Lower bounds from spin-reflection positivity for an 11-site piece of the triangular lattice in the attractive Hubbard model

The sites, with one orbital each, lie on a triangular grid:

     1   2
       3   4   5
 6   7   8   9  10
      11

The 18 nearest-neighbour bonds are 1–2–3–4–5, 6–7–8–9–10, 1–3, 2–4, 3–7, 3–8, 4–8, 4–9, 5–9, 5–10, 7–11 and 8–11. The Hamiltonian is H = −t Σ hᵢⱼ + U Σ nᵢ↑nᵢ↓, where hᵢⱼ = Σσ (c†ᵢσ cⱼσ + h.c.) hops along a bond. Here t = 1 and U = −6, so energies are in units of t.

E(N) is the lowest energy of this finite lattice model with N electrons. We certify E(6) and its even neighbours.

Bounds are rounded outwards (lower ones down, upper ones up), unless marked ≈. Differences and percentages come from the printed numbers, and errors marked < are rounded up.

Every multiplet of 6 electrons has a state with three of each spin. Its amplitudes form a 165×165 matrix W, indexed by the up and down occupations a and b. H acts as L(W) = TW + WT + D∘W, where T is the one-body operator for three spinless fermions, ∘ multiplies entries and D(a, b) = −6a·b. So D is minus a Gram matrix.

Replacing a Hermitian W by |W| can't raise that term and changes no other, so some lowest state has W₀ ⪰ 0 (Lieb). If W ≻ 0 and L(W) ⪰ eW, then E(6) tr(W₀W) = tr(W₀L(W)) ≥ e tr(W₀W). This matrix form of Barta's bound needs only 165×165 factorizations for 27,225 amplitudes. The one-electron levels are −3.8430, −2.1795, −1.7164, −0.4345, 0, 0.5592, 0.8011, 1, 1.6592, 2 and 2.1538. W = 1 has L(W) = 2T − 18, so the lowest three give e ≈ 2×(−7.7389) − 18 = −33.4778. The best determinant found gives −22.56678 and a converged Lanczos vector −24.44061. Errors below are measured from the latter, as shares of the correlation energy between the two, 1.87383.

The matrix exp(−βT) is a number-projected BCS state, and multiplying its entries by exp(−gD), a Gutzwiller factor, keeps it positive. With tr W² = 1 and δ = 10⁻⁷ added to the diagonal, the largest e and the Rayleigh quotient bracket E(6) (a dash is below −100):

β | g = 0 | g = 0.05 | g = 0.1 | g = 0.2 | g = 0.3
0.15 | [−28.3, −21.8] | [−29.3, −21.0] | [−30.2, −20.4] | [−31.5, −19.4] | [−32.3, −18.7]
0.3 | [−27.9, −23.4] | [−26.6, −22.9] | [−27.8, −22.2] | [−29.8, −20.6] | [−31.2, −19.5]
0.4 | [−45, −23.57] | [−25.5, −23.58] | [−26.7, −23.0] | [−28.9, −21.4] | [−30.6, −20.0]
0.7 | [–, −22.6] | [−38, −23.81] | [−25.20, −24.08] | [−27.1, −22.8] | [−29.2, −21.1]
1.5 | [–, −21.1] | [−58, −22.9] | [−34.1, −23.96] | [−28.7, −23.78] | [−28.6, −22.0]
3 | [–, −20.7] | [−71, −22.5] | [−54, −23.71] | [−52, −23.79] | [−54, −22.1]

The best lower bound here, at β = 0.7 and g = 0.1, errs by 41%, and the best upper bound, at the same point, by 19%. Lanczos vectors grown from W = 1 needn't be positive, so δ is tuned for their lower bounds.

steps | least eigenvalue of W | δ | E(6) ≥ | error | E(6) ≤ | error
4 | −0.01 | 0.1 | −26.55 | 113% | −23.632 | 43%
8 | −0.006 | 0.03 | −26.66 | 118% | −24.341 | 5.3%
12 | −7×10⁻⁴ | 0.03 | −27.14 | 144% | −24.4332 | 0.40%
16 | −10⁻⁴ | 0.001 | −25.32 | 47% | −24.43994 | 0.036%
24 | 10⁻⁴ | 10⁻⁴ | −24.490 | 2.6% | −24.44061 | <0.0006%
32 | 10⁻⁴ | 10⁻⁵ | −24.4437 | 0.16% | −24.44061 | <0.0006%

After 87 Lanczos steps, W's eigenvalues begin 0.733, 0.268, 0.257, 0.239 and 0.226. With δ = 10⁻⁹ it proves −24.44062 ≤ E(6) ≤ −24.44061, in 0.1 s. Other sectors go the same way.

N | size of W | free electrons | E(N) ≥ | E(N) ≤ | E(N) − E(N − 2)
2 | 11 | −7.6860 | −9.4812 | −9.4811 | –
4 | 55 | −12.0450 | −17.2011 | −17.2010 | [−7.7200, −7.7198]
6 | 165 | −15.4778 | −24.4407 | −24.4406 | [−7.2397, −7.2395]
8 | 330 | −16.3468 | −30.6515 | −30.6514 | [−6.2109, −6.2107]
10 | 462 | −16.3468 | −36.6064 | −36.6063 | [−5.9550, −5.9548]

So at N = 6 the next pair costs 1.0286 to 1.0290 more than the last, against 2.5638 for free electrons.